Density-matrix bounds for trans-diphosphene (HPPH) as the P1–P2 bond stretches, (10e, 9o)

The model geometry is planar C2h, with these bond lengths in Å: P1–P2 2.03; P1–H1, P2–H2 1.44. Angle: H1–P1–P2 94°. Dihedral: H1–P1–P2–H2 180°. From there P1–P2 is set to r = 1.7, 2.03, 2.4, 2.9, 3.5, 4.1 and 5.1 Å, the pieces moving rigidly. At each point H is the Coulomb Hamiltonian of 10 electrons in the 9 natural orbitals of a ¹Ag CASSCF/cc-pVDZ solution, with 11 inner orbitals (5 ag, 1 bg, 1 au, 4 bu) kept full. This finite model is defined by its integrals in double precision, and its lower bounds say nothing about the continuum.

Orbitals at 2.03 Å (C2h labels; main atomic weights):
1 (bu): mixed; P 3s 70%, P 3p 24%
2 (bu): mixed; P 3p 56%, H 1s 40%
3 (ag): σ(P1–P2); P 3p 82%, H 1s 16%
4 (ag): σ(P–H, P–P); P 3p 59%, H 1s 39%
5 (au): π(P1–P2); P 3p 99%
6 (bg): π*(P1–P2); P 3p 100%
7 (bu): σ*(P–H, P–P); P 3p 70%, H 1s 28%
8 (bu): σ*(P–H, P–P); P 3p 46%, H 1s 27%
9 (ag): mixed; P 3p 51%, H 1s 41%

E(r) is H's lowest singlet eigenvalue, in millihartree (mEh) from −682.610 hartree. The correlation energy will mean its depth below the restricted Hartree–Fock solution of H that is reached from Φ, the closed-shell determinant of these orbitals with most weight in that state. How do the lower bounds hold up along this path, and do MP2 or coupled cluster fall below them?

Energy bounds are rounded outwards (lower ones down, upper ones up), and MP2, CCSD and CCSD(T) energies towards E. The bounds' gaps, and the percentages that follow, come from the printed numbers.

⟨H⟩ is linear in the one- and two-electron density matrices (the moments), so its minimum under conditions that every state obeys is a lower bound, here certified in interval arithmetic. The minimizing moments are called the optimum. With annihilators a, occupations n = a†a and their total N, ⟨B†B⟩ ≥ 0 for any linear combination B of monomials aa (D), a†a† (Q) or a†a (G). For aaa (T1) or a†aa (T2), the three-electron terms cancel in ⟨B†B + BB†⟩ ≥ 0. The moments are spin-invariant, and obey the sum rules ⟨X(N − 10)⟩ = ⟨XS_z⟩ = 0 for X = 1 or a†a.

Full CI gives the trial state Ψ (¹Ag), which is numerically exact, so the gaps below are the lower bounds' own slack.
r | natural occupations | weight of Φ | correlation energy | E ≤
1.7 Å | 1.99 1.99 1.98 1.97 1.95 0.05 0.04 0.02 0.01 | 0.94 | 68.8 | 12.654
2.03 Å | 1.99 1.98 1.97 1.97 1.90 0.11 0.03 0.03 0.02 | 0.91 | 86.1 | −86.555
2.4 Å | 1.99 1.97 1.97 1.94 1.76 0.24 0.07 0.03 0.03 | 0.83 | 115 | −67.297
2.9 Å | 1.99 1.97 1.97 1.80 1.45 0.55 0.21 0.03 0.03 | 0.63 | 167 | −19.297
3.5 Å | 2.00 1.97 1.97 1.45 1.14 0.86 0.55 0.03 0.03 | 0.37 | 242 | 6.051
4.1 Å | 2.00 1.97 1.97 1.21 1.04 0.96 0.79 0.03 0.03 | 0.25 | 303 | 12.056
5.1 Å | 2.00 1.97 1.97 1.05 1.01 0.99 0.95 0.03 0.03 | 0.20 | 362 | 13.778

Lower bounds, with each gap as a share of the correlation energy:
r | DQ | DQG | DQG+T1 | DQG+T1+T2
1.7 Å | −294 (446%) | −1.38 (20%) | 7.14 (8.0%) | 12.422 (0.34%)
2.03 Å | −678 (687%) | −100.58 (16%) | −91.90 (6.2%) | −86.895 (0.39%)
2.4 Å | −1068 (870%) | −81.99 (13%) | −73.25 (5.2%) | −67.907 (0.53%)
2.9 Å | −1390 (821%) | −32.83 (8.1%) | −24.65 (3.2%) | −20.085 (0.47%)
3.5 Å | −1647 (683%) | −4.23 (4.2%) | 3.19 (1.2%) | 5.798 (0.10%)
4.1 Å | −1847 (614%) | 4.87 (2.4%) | 10.515 (0.51%) | 11.973 (0.027%)
5.1 Å | −2098 (583%) | 8.29 (1.5%) | 12.857 (0.25%) | 13.751 (0.0075%)
mean seconds | 0.1 | 0.2 | 0.6 | 4.9

Next is the DQG optimum, uncertified. An eigenvalue is the least value of a condition's mean square over B with coefficients of norm 1 (– if above −10⁻⁵).
r | DQG gap | largest difference from Ψ's occupations | T1 eigenvalue | T2 eigenvalue | gap closed by T1
1.7 Å | 14.034 | 0.017 | −0.0079 | −0.012 | 61%
2.03 Å | 14.025 | 0.026 | −0.0095 | −0.013 | 62%
2.4 Å | 14.693 | 0.026 | −0.013 | −0.022 | 59%
2.9 Å | 13.533 | 0.070 | −0.023 | −0.037 | 60%
3.5 Å | 10.281 | 0.049 | −0.040 | −0.066 | 72%
4.1 Å | 7.186 | 0.056 | −0.053 | −0.087 | 79%
5.1 Å | 5.488 | 0.029 | −0.066 | −0.10 | 83%

At 2.03 Å, Ψ has the leading weights |222220000⟩ 0.906, |222202000⟩ 0.041, |212120101⟩ 0.0053 (digits are occupations of that point's natural orbitals, in order). The DQG optimum violates T1, for example on orbitals 2 [mixed], 3 [σ(P1–P2)], 4 [σ(P–H, P–P)], 8 [σ*(P–H, P–P)] and 9 [mixed]. Take B₁ = a₉↑a₄↑a₃↑ and B₂ = a₈↑a₄↑a₂↑ (braces are anticommutators).
rounded mean of | Ψ | DQG
{B₁†, B₁} = n₃↑n₄↑n₉↑ + (1−n₃↑)(1−n₄↑)(1−n₉↑) = 1 − n₃↑ − n₄↑ − n₉↑ + n₃↑n₄↑ + n₃↑n₉↑ + n₄↑n₉↑ | 0.0062 | 0.0047
{B₂†, B₂} = n₂↑n₄↑n₈↑ + (1−n₂↑)(1−n₄↑)(1−n₈↑) | 0.0066 | 0.0036
{B₁†, B₂} = [n₄↑ + (1−n₄↑)]a†₃↑a†₉↑a₈↑a₂↑ = a†₃↑a†₉↑a₈↑a₂↑ | 0.0045 | 0.0059
In the last column the cross term's size exceeds the Cauchy–Schwarz limit √(0.0047×0.0036) = 0.0041. For B = B₁ − B₂, ⟨B†B + BB†⟩ = 0.0047 + 0.0036 − 2×0.0059 = −0.0035, against 0.0038 in Ψ. Alone, this 2×2 block gives E ≥ −100.51, closing 0.5% of the gap.

That optimum also violates T2, for example on orbitals 4 [σ(P–H, P–P)], 5 [π(P1–P2)], 6 [π*(P1–P2)] and 8 [σ*(P–H, P–P)]. Take B₁ = a†₄↓a₈↑a₅↑, B₂ = a†₅↓a₆↑a₅↑ and B₃ = a†₈↓a₈↑a₆↑.
rounded mean of | Ψ | DQG
{B₁†, B₁} = (1−n₄↓)n₅↑n₈↑ + n₄↓(1−n₅↑)(1−n₈↑) = n₄↓ − n₄↓n₅↑ − n₄↓n₈↑ + n₅↑n₈↑ | 0.0495 | 0.0526
{B₂†, B₂} = n₅↑(1−n₅↓)n₆↑ + (1−n₅↑)n₅↓(1−n₆↑) | 0.0022 | 0.0027
{B₃†, B₃} = n₆↑n₈↑(1−n₈↓) + (1−n₆↑)(1−n₈↑)n₈↓ | 0.0077 | 0.0020
{B₁†, B₂} = −[n₅↑ + (1−n₅↑)]a†₅↓a†₈↑a₆↑a₄↓ = −a†₅↓a†₈↑a₆↑a₄↓ | −0.0004 | 0.0015
{B₁†, B₃} = [n₈↑ + (1−n₈↑)]a†₅↑a†₈↓a₆↑a₄↓ = a†₅↑a†₈↓a₆↑a₄↓ | 0.0061 | 0.0114
{B₂†, B₃} = −[n₆↑ + (1−n₆↑)]a†₅↑a†₈↓a₈↑a₅↓ = −a†₅↑a†₈↓a₈↑a₅↓ | −0.0009 | −0.0025
For B = B₁ − 2B₂ − 3B₃, the last column gives ⟨B†B + BB†⟩ = 0.0526 + 4×0.0027 + 9×0.0020 − 4×0.0015 − 6×0.0114 − 12×0.0025 = −0.0230, against 0.0818 in Ψ. Alone, this 3×3 block gives E ≥ −100.55, closing 0.2% of the gap.

At 2.4 Å, where the DQG gap is largest in mEh, Ψ has the leading weights |222220000⟩ 0.829, |222202000⟩ 0.097, |222111100⟩ 0.023. The DQG optimum violates T1, for example on orbitals 4 [σ(P1–P2)], 5 [π(P1–P2)], 6 [π*(P1–P2)] and 7 [σ*(P1–P2)]. Take B₁ = a₆↓a₆↑a₄↑ and B₂ = a₇↑a₆↑a₅↓.
rounded mean of | Ψ | DQG
{B₁†, B₁} = n₄↑n₆↑n₆↓ + (1−n₄↑)(1−n₆↑)(1−n₆↓) = 1 − n₄↑ − n₆↑ − n₆↓ + n₄↑n₆↑ + n₄↑n₆↓ + n₆↑n₆↓ | 0.115 | 0.128
{B₂†, B₂} = n₅↓n₆↑n₇↑ + (1−n₅↓)(1−n₆↑)(1−n₇↑) | 0.004 | −0.001
{B₁†, B₂} = [n₆↑ + (1−n₆↑)]a†₄↑a†₆↓a₇↑a₅↓ = a†₄↑a†₆↓a₇↑a₅↓ | 0.017 | 0.024
The last column's −0.001 for B₂ is already impossible, and the cross term makes it worse. For B = B₁ − 4B₂, ⟨B†B + BB†⟩ = 0.128 − 16×0.001 − 8×0.024 = −0.080, against 0.043 in Ψ. Alone, this 2×2 block gives E ≥ −81.77, closing 1.5% of the gap.

That optimum also violates T2, for example on orbitals 4 [σ(P1–P2)], 5 [π(P1–P2)] and 6 [π*(P1–P2)]. Take B₁ = a†₄↑a₆↑a₅↑ and B₂ = a†₄↓a₆↓a₅↑.
rounded mean of | Ψ | DQG
{B₁†, B₁} = (1−n₄↑)n₅↑n₆↑ + n₄↑(1−n₅↑)(1−n₆↑) = n₄↑ − n₄↑n₅↑ − n₄↑n₆↑ + n₅↑n₆↑ | 0.006 | 0.004
{B₂†, B₂} = (1−n₄↓)n₅↑n₆↓ + n₄↓(1−n₅↑)(1−n₆↓) | 0.005 | −0.002
{B₁†, B₂} = −[n₅↑ + (1−n₅↑)]a†₄↓a†₆↑a₆↓a₄↑ = −a†₄↓a†₆↑a₆↓a₄↑ | −0.004 | −0.007
The last column's −0.002 for B₂ is already impossible, and the cross term makes it worse. For B = B₁ + B₂, ⟨B†B + BB†⟩ = 0.004 − 0.002 − 2×0.007 = −0.012, against 0.003 in Ψ. Alone, this 2×2 block gives E ≥ −81.86, closing 0.9% of the gap.

At 5.1 Å, Ψ has the leading weights |222111100⟩ 0.240, |222220000⟩ 0.197, |222202000⟩ 0.193. The DQG optimum violates T1, for example on orbitals 4 [σ(P1–P2)], 5 [π(P1–P2)], 6 [π*(P1–P2)] and 7 [σ*(P1–P2)]. Take B₁ = a₆↓a₆↑a₄↑ and B₂ = a₇↓a₆↑a₅↑.
rounded mean of | Ψ | DQG
{B₁†, B₁} = n₄↑n₆↑n₆↓ + (1−n₄↑)(1−n₆↑)(1−n₆↓) = 1 − n₄↑ − n₆↑ − n₆↓ + n₄↑n₆↑ + n₄↑n₆↓ + n₆↑n₆↓ | 0.374 | 0.497
{B₂†, B₂} = n₅↑n₆↑n₇↓ + (1−n₅↑)(1−n₆↑)(1−n₇↓) | 0.166 | 0.019
{B₁†, B₂} = [n₆↑ + (1−n₆↑)]a†₄↑a†₆↓a₇↓a₅↑ = a†₄↑a†₆↓a₇↓a₅↑ | 0.248 | 0.184
In the last column the cross term's size exceeds the Cauchy–Schwarz limit √(0.497×0.019) = 0.097. For B = B₁ − 2B₂, ⟨B†B + BB†⟩ = 0.497 + 4×0.019 − 4×0.184 = −0.163, against 0.046 in Ψ. Alone, this 2×2 block, the better of two tried, gives E ≥ 8.31, closing 0.4% of the gap.

MP2, CCSD (iterated from the CISD amplitudes) and CCSD(T) are floating-point values for the same H, on the restricted Hartree–Fock solution that Φ relaxes to. A value below a lower bound is marked with the first rung that shows it. Unmarked values lie above E.
r | HOMO–LUMO gap (hartree) | MP2 | CCSD | CCSD(T)
1.7 Å | 0.55 | 32.5 | 13.05 | 12.797
2.03 Å | 0.41 | −62.6 | −85.99 | −86.19
2.4 Å | 0.30 | −38.8 | −65.69 | −65.94
2.9 Å | 0.22 | 11.5 | −17.0 | −17.52
3.5 Å | 0.16 | 23.4 | −5.0 < DQG | −6.5 < DQG
4.1 Å | 0.13 | −20.7 < DQG | −8.9 < DQG | −10.3 < DQG
5.1 Å | 0.10 | −173.6 < DQG | −11.8 < DQG | −12.5 < DQG
CCSD is below this H's exact energy at 3.5 Å, 4.1 Å and 5.1 Å, at 5.1 Å by at least 13.751 − (−11.8) = 25.551 mEh (7.1% of the correlation energy). CCSD(T) is below this H's exact energy at 3.5 Å, 4.1 Å and 5.1 Å, at 5.1 Å by at least 13.751 − (−12.5) = 26.251 mEh (7.3% of the correlation energy). MP2 is below this H's exact energy at 4.1 Å and 5.1 Å, at 5.1 Å by at least 13.751 − (−173.6) = 187.351 mEh (52% of the correlation energy).

One point's lower bound and another's upper bound enclose E(5.1 Å) − E(2.03 Å), which the trial energies put at 100.333.
conditions | at least | at most | width over that
DQG | 8.29 − (−86.555) = 94.845 | 13.778 − (−100.58) = 114.358 | 19%
DQG+T1 | 12.857 − (−86.555) = 99.412 | 13.778 − (−91.90) = 105.678 | 6.2%
DQG+T1+T2 | 13.751 − (−86.555) = 100.306 | 13.778 − (−86.895) = 100.673 | 0.37%
DQG proves that 2.03 Å is the lowest of these points in this orbital space, whereas DQ cannot rule out 1.7 Å, 2.4 Å, 2.9 Å, 3.5 Å, 4.1 Å or 5.1 Å.